Contact forces on a line: energy bounds for AAB, AAAB, AAAAB and AAAAAB with masses 4 : 1

Particles on a continuous line, at zero total momentum, have H = Σpᵢ²/2mᵢ − Σgᵢⱼ δ(xᵢ − xⱼ), with ħ = 1, masses m_A = 4 and m_B = 1, and couplings g_AA = 1 and g_AB = 3. Like particles are bosons. Bound the bottom E of the spectrum of AAB, AAAB, AAAAB and AAAAAB, and test its stability.

Bounds given as decimals are rounded outwards (lower ones down, upper ones up), and decimal values of ε down. Percentages come from the printed numbers.

Pairs. If the kinetic energy is shared out as Σaᵢⱼpᵢⱼ², with pᵢⱼ conjugate to xᵢ − xⱼ, each attractive pair contributes at least −g²/4a. With μ the reduced mass, the naive a = 1/[2μ(N − 1)], for N particles, drops the pairs' overall motion, and Hall and Post's a = (mᵢ + mⱼ)/(2μΣm) does not. Their optimized version also mixes spectators' momenta into each pᵢⱼ (particles are numbered alphabetically). Percentages are gaps to the best upper bound, relative to its size.
For AAB, the attractive pairs AA and AB get a = (1/8, 5/16) and E ≥ −2 + 2 × (−36/5) = −82/5 (49%), or a = (2/9, 25/72) and E ≥ −9/8 + 2 × (−162/25) ≥ −14.09 (28%). With p₁₂ = (p₁ − p₂)/2 and p₁₃ = (p₁ − p₃)/2 + (1/8)p₂, the shares can be a = (0.1301, 0.4260), rounded down, and E ≥ −12.49 (13%).
For AAAB, the attractive pairs AA and AB get a = (1/12, 5/24) and E ≥ 3 × (−3) + 3 × (−54/5) = −207/5 (79%), or a = (2/13, 25/104) and E ≥ 3 × (−13/8) + 3 × (−234/25) ≥ −32.96 (42%). With p₁₂ = (p₁ − p₂)/2 and p₁₄ = (p₁ − p₄)/2 + (1/10)(p₂ + p₃), the shares can be a = (0.09504, 0.3357), rounded down, and E ≥ −28.00 (21%).
For AAAAB, the attractive pairs AA and AB get a = (1/16, 5/32) and E ≥ 6 × (−4) + 4 × (−72/5) = −408/5 (99%), or a = (2/17, 25/136) and E ≥ 6 × (−17/8) + 4 × (−306/25) ≥ −61.71 (50%). With p₁₂ = (p₁ − p₂)/2 and p₁₅ = (p₁ − p₅)/2 + (1/10)(p₂ + p₃ + p₄), the shares can be a = (0.08163, 0.2710), rounded down, and E ≥ −51.59 (26%).
For AAAAAB, the attractive pairs AA and AB get a = (1/20, 1/8) and E ≥ 10 × (−5) + 5 × (−18) = −140 (113%), or a = (2/21, 25/168) and E ≥ 10 × (−21/8) + 5 × (−378/25) = −2037/20 (55%). With p₁₂ = (p₁ − p₂)/2 and p₁₆ = (p₁ − p₆)/2 + (1/10)(p₂ + p₃ + p₄ + p₅), the shares can be a = (0.070934, 0.22707), rounded down, and E ≥ −84.79 (29%).

Orderings. Cut space into the orderings of the particles, and split each contact's g into shares y and y′ for the two orderings that meet there. In one ordering, give the particles numbers u that step up by y from left to right. Completing the squares |∂ᵢΨ + 2mᵢuᵢΨ|², with Σmu shifted to 0, absorbs those shares and leaves the energy ε = −2[Σmu² − (Σmu)²/Σm], so E ≥ min ε. One choice is y = g/2. Another is Barta's, 2mᵢuᵢ = −∂ᵢ ln ψ for ψ = exp(−Σκᵢⱼ|xᵢ − xⱼ|) with κ = μg, and then ε is ψ's local energy. Mirror images are counted together.
For AAB, κ = 2 (AA) and 12/5 (AB).
ordering | ε for y = g/2 | 2mu from ψ | its ε
AAB | −58/9 | −22/5, −2/5, 24/5 | −349/25
ABA | −36 | −22/5, 0, 22/5 | −121/25
Halving is limited by ABA, where u = (0, 3/2, 3) and E ≥ −2[153/4 − (27/2)²/9] = −36 (226%). Barta's choice is limited by AAB, and gives E ≥ −349/25 (26%).
For AAAB, κ = 2 (AA) and 12/5 (AB).
ordering | ε for y = g/2 | 2mu from ψ | its ε
AAAB | −148/13 | −32/5, −12/5, 8/5, 36/5 | −802/25
AABA | −756/13 | −32/5, −12/5, 12/5, 32/5 | −346/25
Halving is limited by AABA, where u = (0, 1/2, 2, 7/2) and E ≥ −2[54 − 18²/13] = −756/13 (151%). Barta's choice is limited by AAAB, and gives E ≥ −802/25 (38%).
For AAAAB, κ = 2 (AA) and 12/5 (AB).
ordering | ε for y = g/2 | 2mu from ψ | its ε
AAAAB | −332/17 | −42/5, −22/5, −2/5, 18/5, 48/5 | −1474/25
AAABA | −1358/17 | −42/5, −22/5, −2/5, 24/5, 42/5 | −158/5
AABAA | −100 | −42/5, −22/5, 0, 22/5, 42/5 | −562/25
Halving is limited by AABAA, where u = (0, 1/2, 2, 7/2, 4) and E ≥ −2[118 − 34²/17] = −100 (143%). Barta's choice is limited by AAAAB, and gives E ≥ −1474/25 (44%).
For AAAAAB, κ = 2 (AA) and 12/5 (AB).
ordering | ε for y = g/2 | 2mu from ψ | its ε
AAAAAB | −670/21 | −52/5, −32/5, −12/5, 8/5, 28/5, 12 | −478/5
AAAABA | −730/7 | −52/5, −32/5, −12/5, 8/5, 36/5, 52/5 | −1478/25
AAABAA | −2950/21 | −52/5, −32/5, −12/5, 12/5, 32/5, 52/5 | −1022/25
Halving is limited by AAABAA, where u = (0, 1/2, 1, 5/2, 4, 9/2) and E ≥ −2[625/4 − (85/2)²/21] = −2950/21 (114%). Barta's choice is limited by AAAAAB, and gives E ≥ −478/5 (46%).

Best shares. Maximizing min ε, with y + y′ ≥ g at each contact, is a convex problem, whose solution is rounded here. The last column compares its multipliers with the orderings' probabilities in the best one-term trial state, each rounded so that they add up to 1. For AAB:
ordering | y | ε | probability
AAB | 0.5, 2.16 | −11.33 | 0.759 / 0.694
ABA | 0.84, 0.84 | −11.29 | 0.241 / 0.306
So E ≥ −11.33, and with six decimals in y, E ≥ −11.32 (2.5%, 0.04 s).
For AAAB:
ordering | y | ε | probability
AAAB | 0.5, 0.5, 2.78 | −23.87 | 0.619 / 0.540
AABA | 0.5, 1.5, 0.22 | −23.91 | 0.381 / 0.460
So E ≥ −23.91, and with six decimals in y, E ≥ −23.88 (3.0%, 0.01 s).
For AAAAB:
ordering | y | ε | probability
AAAAB | 0.5, 0.5, 0.5, 3.39 | −42.27 | 0.524 / 0.444
AAABA | 0.5, 0.5, 2.13, −0.39 | −42.18 | 0.327 / 0.371
AABAA | 0.5, 0.87, 0.87, 0.5 | −42.15 | 0.149 / 0.185
So E ≥ −42.27, and with six decimals in y, E ≥ −42.22 (2.8%, 0.02 s).
For AAAAAB:
ordering | y | ε | probability
AAAAAB | 0.5, 0.5, 0.5, 0.5, 3.98 | −67.24 | 0.455 / 0.384
AAAABA | 0.5, 0.5, 0.5, 2.74, −0.98 | −67.33 | 0.289 / 0.316
AAABAA | 0.5, 0.5, 1.5, 0.26, 0.5 | −67.38 | 0.256 / 0.300
So E ≥ −67.38, and with six decimals in y, E ≥ −67.30 (2.5%, 0.03 s).

Upper bounds. The state exp(−Σ c × gap between neighbours) is continuous if each rate c depends only on the two groups that the gap separates, and an ordering then has weight Π1/c, as does its mirror image.
For AAB, ψ has c = 22/5 (A|AB) and 24/5 (B|AA), and the weighted mean of its ε gives E ≤ −913/85. Rates (5, 4.4) give −10.97, and a sum of six such terms gives −11.04 (0.3 s).
For AAAB, ψ has c = 32/5 (A|AAB), 36/5 (B|AAA) and 44/5 (AA|AB), and the weighted mean of its ε gives E ≤ −1906/85. Rates (7.4, 6.3, 9.5) give −23.08, and a sum of six such terms gives −23.19 (1.2 s).
For AAAAB, ψ has c = 42/5 (A|AAAB), 48/5 (B|AAAA), 64/5 (AA|AAB) and 66/5 (AB|AAA), and the weighted mean of its ε gives E ≤ −674/17. Rates (9.7, 8.1, 14, 14) give −40.86, and a sum of six such terms gives −41.08 (1.5 s).
For AAAAAB, ψ has c = 52/5 (A|AAAAB), 12 (B|AAAAA), 84/5 (AA|AAAB), 88/5 (AB|AAAA) and 96/5 (AAA|AAB), and the weighted mean of its ε gives E ≤ −1078/17. Rates (12, 9.9, 19, 18, 21) give −65.48, and a sum of six such terms gives −65.66 (1.1 s).

Result. The same method bounds the fragments, whose energies are the break-up thresholds. For AAB, −11.32 ≤ E ≤ −11.04. The thresholds obey E(AB) ≥ −18/5 and E(AA) ≥ −1, so AAB is stable by at least 7.4. For AAAB, −23.88 ≤ E ≤ −23.19. The thresholds obey E(AAB) ≥ −11.32, E(AB) + E(AA) ≥ −4.60 and E(AAA) ≥ −4.00, so AAAB is stable by at least 11. For AAAAB, −42.22 ≤ E ≤ −41.08. The thresholds obey E(AAAB) ≥ −23.88, E(AAB) + E(AA) ≥ −12.32, E(AAAA) ≥ −10.00 and E(AAA) + E(AB) ≥ −7.60, so AAAAB is stable by at least 17. For AAAAAB, −67.30 ≤ E ≤ −65.66. The thresholds obey E(AAAAB) ≥ −42.22, E(AAAB) + E(AA) ≥ −24.88, E(AAAAA) ≥ −20.00 and E(AAB) + E(AAA) ≥ −15.32, and the rest are no lower than the last, so AAAAAB is stable by at least 23.